The 3sσ level of ON¹⁴⁺ at R = 2.5 bohr

An electron in ℝ³ has H = −½Δ − 8/r_A − 7/r_B in atomic units, with A and B fixed 2.5 apart. In ξ = (r_A+r_B)/2.5 and η = (r_B−r_A)/2.5, 3sσ has axial angular momentum m = 0, 2 nodes in ξ and no node in η. We enclose the 3sσ eigenvalue E.

Bounds are rounded outwards (lower ones down, upper ones up). Gaps and percentages come from the printed numbers, unless stated otherwise.

At R = 0 the level is the 3s state of charge 15, at −25/2. At large R, 3sσ becomes A's n = 3 parabolic state with n₁ = 2, n₂ = 0, at −32/9.

With E = −(8/25)p², 2r_Ar_B(H−E) splits into
X = −∂(ξ²−1)∂ + p²(ξ²−1) − 37.5ξ on ξ > 1 and Y = −∂(1−η²)∂ + p²(1−η²) − 2.5η on |η| < 1.
Let α be X's third eigenvalue, and β Y's lowest. Both grow with p, and they cancel at the p of 3sσ. So any p and λ with α ≥ λ ≥ −β prove E ≥ −(8/25)p², and the reverse inequalities prove the reverse.

For a lower bound take p = 4.17 and λ = −4.9, and put ν = 37.5/2p = 625/139 and x = 8.34(ξ−1). Expand in Laguerre functions, f = e^(−x/2) Σ cₖLₖ(x). X is the diagonal 16.68(k+1/2) − ν(ν−1) − 37.5, plus D†D with D = x d/dx + x/2 − 486/139. D†D is a sum of squares that link neighbouring k. Dropping the squares that reach k ≥ 4 can only lower X + 4.9. It leaves a diagonal tail ≥ 26.7 and this form, exact in the proof and rounded here:
−39.98c₀² − 23.30c₁² − 6.621c₂² + 10.06c₃² + (3.496c₀ + c₁)² + (2.496c₁ + 2c₂)² + (1.496c₂ + 3c₃)².
Gaussian elimination, here and below on the exact form, gives the pivots −27.8 (c₀), −15.6 (c₁), 1.21 (c₂), 2.44 (c₃). Each negative one counts an eigenvalue under λ, and with 2 negative pivots, α ≥ −4.9.

On series Σ (2l+1)uₗPₗ(η) of Legendre polynomials, Y − 4.9 has the form Σ [(2l+1)(l²+l−7.4)uₗ² + 2.5(l+1)(uₗ−uₗ₊₁)² + 17.3889(l+1)(l+2)(uₗ−uₗ₊₂)²/(2l+3)]. Dropping the squares that reach l ≥ 6 leaves a tail ≥ 34.6 and this symmetric 6×6 band matrix:
l | diagonal | to l+1 | to l+2 | pivot
0 | 6.693 | −2.5 | −11.59 | 6.69
1 | 12.17 | −5 | −20.87 | 11.2
2 | 46.90 | −7.5 | −29.81 | 19.1
3 | 109.2 | −10 | −38.64 | 38.1
4 | 165.7 | −12.5 | – | 56.6
5 | 299.7 | – | – | 193
With no negative pivot, β ≥ 4.9 and E ≥ −(8/25)(4.17)² ≥ −5.565.

For an upper bound keep every square, but set the coefficients with k ≥ 4 or l ≥ 6 to zero, which can only raise α and β. At p = 4.14, λ = −5.1 and ν = 625/138, X + 5.1 gives
−40.10c₀² − 23.54c₁² − 6.983c₂² + 9.577c₃² + (3.529c₀ + c₁)² + (2.529c₁ + 2c₂)² + (1.529c₂ + 3c₃)² + (0.5290c₃)²,
with pivots −27.6 (c₀), −15.7 (c₁), 0.985 (c₂), −2.51 (c₃), so α < −5.1. Y − 5.1 gives Σ [(2l+1)(l²+l−7.6)uₗ² + 2.5(l+1)(uₗ−uₗ₊₁)² + 17.1396(l+1)(l+2)(uₗ−uₗ₊₂)²/(2l+3)], which is about −2.9 at (u₀, u₁, u₂, u₃, u₄, u₅) = (17, 12, 7, 3, 1, 0). So β < 5.1 and E < −5.484.

Keeping N Laguerre and L Legendre terms, and tuning p, gives these bounds on E. The spreads are the distances between the two bounds on α, and on β, at the true p.
N | L | α spread | β spread | lower | upper | gap/(−E) | time
0 | 0 | – | – | −8.07 | none | – | 5 ms
4 | 2 | 0.01 | 10 | −6.72 | −5.07 | 30% | 7 ms
4 | 4 | 0.01 | 2 | −5.87 | −5.46 | 7.4% | 6 ms
4 | 6 | 0.01 | 0.08 | −5.525 | −5.509 | 0.29% | 6 ms
5 | 8 | 3×10⁻⁵ | 0.0008 | −5.51158 | −5.51145 | 0.0024% | 6 ms
5 | 10 | 3×10⁻⁵ | 3×10⁻⁶ | −5.5114620 | −5.5114573 | 8.5×10⁻⁵% | 7 ms
6 | 10 | 3×10⁻⁷ | 3×10⁻⁶ | −5.51145926 | −5.51145880 | 8.3×10⁻⁶% | 7 ms
The first row, with no squares, solves 10p + 18.75/p − 351.5625/p² = 40. With long cuts but one whole group of squares omitted, the bound is −6.62 without p²(1−η²) (20% too low), −6.48 without D†D (18% too low) and −5.573 without 2.5(1−η) (1.1% too low).

Uncertified, the eigenfunctions of X and Y for 3sσ have ⟨ξ⟩ = 1.608, ⟨ξ²⟩ = 2.846, ⟨η⟩ = 0.865 and ⟨η²⟩ = 0.767. So ⟨1/r_A⟩ = (4/5)(1.608 + 0.865)/(2.846 − 0.767) = 0.952, ⟨1/r_B⟩ = (4/5)(1.608 − 0.865)/(2.846 − 0.767) = 0.286. Their unrounded values give ⟨−½Δ⟩ = 4.10 and, by the virial theorem, dE/dR = 0.56.

Changing B's charge at R = 2.5, cuts that reach a gap of 0.01% before rounding give:
Z_B | p | N | L | E
0 | 3.3 | 3 | 8 | [−3.5557, −3.5555]
1.75 | 3.6 | 4 | 8 | [−4.0366, −4.0362]
3.5 | 3.8 | 4 | 8 | [−4.5228, −4.5225]
5.25 | 4.0 | 4 | 8 | [−5.0145, −5.0141]
7 | 4.2 | 5 | 8 | [−5.5116, −5.5114]